The Neumann gap of a polyomino of 17 squares

· A · B C D ·
· E F G H I J
· K L M · N ·
O P · Q · · ·

With ∂ψ/∂n = 0 on the boundary of these 17 unit squares, the continuum −∇² has λ₁ = 0. Bound λ₂. Where is its eigenfunction steepest?

Bounds are rounded outwards (lower ones down, upper ones up). Widths come from the printed bounds.

Let m be the mean of ψ on a square. Over adjacent pairs, Σ(m − m′)² ≤ ∫|∇ψ|², and the variance within the squares is at most ∫|∇ψ|²/π². Adding the variances between and within them gives 1/λ₂ ≤ 1/a + 1/π², where a is the gap of the squares' graph Laplacian.

Dropping CH, DI, EK and FL leaves a tree. Join every pair of squares by its path. By Cauchy–Schwarz, 17/a is at most the largest total length of the paths through one link.

link | smaller side | sizes | each side's summed distances to it | total length
GM | KLMOPQ | 6, 11 | 11, 21 | 6×11 + 11×11 + 6×21 = 313
LM | KLOP | 4, 13 | 6, 33 | 4×13 + 13×6 + 4×33 = 262
GH | HIJN | 4, 13 | 5, 29 | 4×13 + 13×5 + 4×29 = 233
KL | KOP | 3, 14 | 3, 46 | 3×14 + 14×3 + 3×46 = 222
HI | IJN | 3, 14 | 2, 42 | 3×14 + 14×2 + 3×42 = 196
BG | BCD | 3, 14 | 3, 32 | 3×14 + 14×3 + 3×32 = 180
FG | AEF | 3, 14 | 3, 32 | 3×14 + 14×3 + 3×32 = 180
KP | OP | 2, 15 | 1, 60 | 2×15 + 15×1 + 2×60 = 165
BC | CD | 2, 15 | 1, 46 | 2×15 + 15×1 + 2×46 = 137
EF | AE | 2, 15 | 1, 46 | 2×15 + 15×1 + 2×46 = 137
OP | O | 1, 16 | 0, 75 | 16 + 75 = 91
AE | A | 1, 16 | 0, 61 | 16 + 61 = 77
CD | D | 1, 16 | 0, 61 | 16 + 61 = 77
IJ | J | 1, 16 | 0, 57 | 16 + 57 = 73
IN | N | 1, 16 | 0, 57 | 16 + 57 = 73
MQ | Q | 1, 16 | 0, 42 | 16 + 42 = 58

So a ≥ 17/313 and λ₂ ≥ 0.0540. The full Laplacian has the diagonal (1, 2, 3, 2, 3, 3, 4, 3, 4, 1, 3, 3, 3, 1, 1, 2, 1). With 0.136 taken off it, the pivots are 0.864, 1.86, 2.33, 1.43, 1.71, 2.28, 2.73, 1.69, 2.03, 0.373, 2.08, 1.42, 0.656, −1.41, 0.864, 0.025, 0.095. Only N's is negative, so a > 0.136 and λ₂ ≥ 0.134. From above, try a bilinear ψ with these corner values:

  · −13 −13   7   9  14  16   ·
  · −13 −11   0   8  14  18  21
  · −14 −11  −5   3  16  20  21
−21 −18 −14  −6  −5  20  19   ·
−20 −19 −19  −6  −6   ·   ·   ·

Summed from A to Q, ∫|∇ψ|² = (16 + 282 + 184 + 64 + 40 + 496 + 534 + 604 + 120 + 34 + 148 + 322 + 292 + 52 + 28 + 94 + 4)/6 = 1657/3, ∫ψ² = (5632 + 1428 + 4648 + 8680 + 5422 + 1882 + 348 + 4072 + 10464 + 14416 + 7384 + 3076 + 514 + 12676 + 13702 + 11068 + 1192)/36 = 26651/9 and ∫ψ = −1/2. Without its mean, ψ gives λ₂ ≤ 0.187. On triangles of diameter h, Crouzeix–Raviart elements with Liu's correction, and conforming linear ones, give these lower and upper bounds:

h | edges | lower | upper | width/upper | time
1 | 116 | 0.148 | 0.190 | 22% | 9 ms
1/2 | 436 | 0.159 | 0.176 | 9.7% | 20 ms
1/4 | 1688 | 0.1641 | 0.1705 | 3.8% | 30 ms
1/8 | 6640 | 0.1659 | 0.1685 | 1.5% | 0.3 s (also bounding λ₃ to λ₆)

As the last mesh also gives λ₃ ≥ 0.469, the level is simple. An accurate trial state spends these percentages of its kinetic energy in each square, uncertified:

 ·  1  ·  6  6  2  ·
 ·  2 14 19 16  5  1
 ·  6  9  8  ·  1  ·
 1  3  · <1  ·  ·  ·

F, G and H take 49% of it, on 18% of the area.